Electrons at fillings 1/6, 3/10 and 1/2 of a Landau level that is 90% n = 1 and 10% n = 0, with softened Coulomb repulsion

Spin-polarized electrons on the infinite plane are confined to a Landau level that is 90% n = 1 and 10% n = 0, with ν particles per flux quantum. Lengths are in magnetic lengths ℓ, and energies in e²/ℓ. The Coulomb law is softened over a length 0.4. The pair potential is v(r) = 1/√(r² + 0.16), with transform v̂(k) = 2π exp(−0.4k)/k. The level's form factor is F = 1 − (9/20)x, with x = k². We bound ε, the least interaction energy per particle less the uniform mean field, in this projected model.

Bounds are rounded outwards: lower ones and their terms down, and upper ones (the trial states' energies) up. Gaps and percentages come from the printed numbers.

The guiding centres Rⱼ have a structure factor s = ⟨|Σⱼ exp(ik·Rⱼ)|²⟩/N ≥ 0, averaged over angles and without the mean density's peak. Write x = k² and [f] = ∫s f exp(−x/2) dx. A particle has on average aₘ = 2ν − 2(−1)ᵐ + [Lₘ] ≥ 0 partners of relative angular momentum m, with Laguerre's Lₘ(x). The statistics make aₘ = 0 for even m. With U = (1 − (9/20)x)² v̂/(4π), ε = ε₀ + [U]/2, where ε₀ = −½∫U exp(−x/2) dx = −0.32802, rounded down. Since s ≥ 0, any W ≤ U has [W] ≤ [U]. A certificate is a W whose moment the constraints bound from below. Interval arithmetic proves each inequality for all x > 0.

Those are the pair constraints. For three-fermion operators O, ⟨O†O + OO†⟩ ≥ 0 gives matrix conditions on the same unknowns. T2 is for a pair with odd m and a hole with angular momentum j about it, up to some m + j. Its diagonal is aₘ/4 + [ψ] ≥ 1, where ψ = 2(i!/(i + l)!) xˡ Lᵢ⁽ˡ⁾(x)² exp(−x/2), i = min(m, j) and l = |m − j|. T1 is for three particles, up to some total angular momentum, and starts with 3a₁ + a₃ ≥ 16 − 16/(3ν).

ν = 1/6.
W = 0.1635L₀ + 0.0881L₁ + 0.077L₂ + 0.0339L₃ + 0.0125L₄ + 0.004L₅ = 0.379 − 0.4138x + 0.2937x²/2 − 0.1239x³/6 + 0.0325x⁴/24 − 0.004x⁵/120 ≤ U

x | 0.5 | 1 | 1.4 | 2 | 5.3 | 7 | 13.3
U | 0.3201 | 0.1014 | 0.0360 | 0.0020 | 0.1659 | 0.3032 | 0.7922
W | 0.2063 | 0.0927 | 0.0359 | −0.0058 | 0.1657 | 0.2862 | 0.7698

So [W] = 0.254 − 0.758ν + 0.0881a₁ + 0.0339a₃ + 0.004a₅, and ε ≥ −0.32802 + 0.06383 = −0.26419.

ν = 3/10. Use T2 for m = 1 and j = 2, with ψ = x(2 − x)² exp(−x/2). The optimum with pair constraints alone violates it, with a₁/4 + [ψ] = 0.909.
W = 0.0421L₀ + 0.01675L₁ + 0.0227L₂ + 0.0032L₃ + 0.021ψ = 0.08475 − 0.07175x + 0.0323x²/2 − 0.0032x³/6 + 0.021ψ ≤ U

x | 0.5 | 1 | 2.2 | 4 | 6.4 | 12.5
U | 0.3201 | 0.1014 | 0.00002 | 0.0719 | 0.2539 | 0.7355
W | 0.0712 | 0.0414 | 2×10⁻⁶ | 0.0675 | 0.2533 | 0.7255

So [W] = 0.1107 − 0.1695ν + 0.0115a₁ + 0.0032a₃ + 0.021(a₁/4 + [ψ] − 1), and ε ≥ −0.32802 + 0.02992 = −0.29810.

ν = 1/2. Use T2 for m = 1 and j = 2, with ψ = x(2 − x)² exp(−x/2). The optimum with pair constraints alone violates it, with a₁/4 + [ψ] = 0.716.
W = 0.048L₀ + 0.01925L₁ + 0.026L₂ + 0.005L₃ + 0.017ψ = 0.09825 − 0.08625x + 0.041x²/2 − 0.005x³/6 + 0.017ψ ≤ U

x | 0.5 | 1 | 2.1 | 4 | 7.5 | 10 | 15
U | 0.3201 | 0.1014 | 0.0006 | 0.0719 | 0.3444 | 0.5467 | 0.9067
W | 0.0750 | 0.0420 | −0.0001 | 0.0647 | 0.3436 | 0.5257 | 0.6283

So [W] ≥ 0.04491 + 0.017(a₁/4 + [ψ] − 1) + 0.005(3a₁ + a₃ − 16/3), and ε ≥ −0.32802 + 0.02245 = −0.30557.

Upper bounds come from Hartree–Fock states. Uniform occupation gives νε₀, and each density wave adds its direct energy less its exchange.

State | ν = 1/6 | ν = 3/10 | ν = 1/2
uniform occupation | −0.0546 | −0.0984 | −0.1640
stripes | −0.2097 (period 5.7) | −0.2470 (period 5) | −0.2750 (period 4.8)
triangular Wigner crystal | −0.2461 | −0.2682 | −0.2762
triangular crystal of 2-particle bubbles | −0.1773 | −0.2496 | −0.2802
triangular crystal of 3-particle bubbles | – | −0.2105 | −0.2735

Optimized lower bounds follow, first from the pair constraints up to a given m, and last with one group of them left out.

Constraints | ν = 1/6 | ν = 3/10 | ν = 1/2 | Time
s ≥ 0 alone | −0.3281 | −0.3281 | −0.3281 | –
m ≤ 1 | −0.3281 | −0.3281 | −0.3281 | 0.04 s
m ≤ 3 | −0.2785 | −0.3009 | −0.3121 | 0.04 s
m ≤ 5 | −0.2640 | −0.3001 | −0.3108 | 0.05 s
m ≤ 7 | −0.2600 | −0.2993 | −0.3108 | 0.06 s
m ≤ 11 | −0.2593 | −0.2991 | −0.3100 | 0.06 s
m ≤ 15 | −0.2593 | −0.2988 | −0.3097 | 0.09 s
m ≤ 19 | −0.2591 | −0.2988 | −0.3097 | 0.1 s
pairs and T1 to 15 | −0.2591 | −0.2988 | −0.3025 | 0.2 s
pairs and T2 to 4 | −0.2591 | −0.2975 | −0.3067 | 0.1 s
pairs and T2 to 10 | −0.2590 | −0.2909 | −0.3018 | 0.3 s
pairs and T1 to 15 and T2 to 16 | −0.2587 | −0.2881 | −0.2991 | 1.3 s
m ≤ 19 without the statistics' zeros | −0.2592 | −0.2994 | −0.3119 | –
m ≤ 19 without aₘ ≥ 0 | −0.2974 | −0.3023 | −0.3097 | –

With gaps relative to the best trial state's gain over uniform occupation:
At ν = 1/6, −0.2587 ≤ ε ≤ −0.2461 (6.6%); T1 and T2 close 3.1% of the gap that pairs leave.
At ν = 3/10, −0.2881 ≤ ε ≤ −0.2682 (12%); T1 and T2 close 35% of the gap that pairs leave.
At ν = 1/2, −0.2991 ≤ ε ≤ −0.2802 (16%); T1 and T2 close 36% of the gap that pairs leave.

The first amplitudes at the relaxations' optima are uncertified, and 0 means under 0.0005.

m | 1 | 3 | 5 | 7
pseudopotential Vₘ | 0.414 | 0.301 | 0.229 | 0.192
ν = 1/6: aₘ with pair constraints | 0 | 0 | 0 | 0
with T1 and T2 | 0 | 0 | 0 | 0
in the best trial state | 0.002 | 0.05 | 0.29 | 0.81
ν = 3/10: aₘ with pair constraints | 0 | 0 | 3.73 | 2.56
with T1 and T2 | 0 | 0.81 | 2.49 | 1.29
in the best trial state | 0.17 | 1.05 | 1.92 | 1.68
ν = 1/2: aₘ with pair constraints | 1.32 | 0.35 | 5.10 | 1.82
with T1 and T2 | 1.24 | 1.61 | 2.67 | 1.70
in the best trial state | 1.45 | 1.64 | 2.28 | 2.47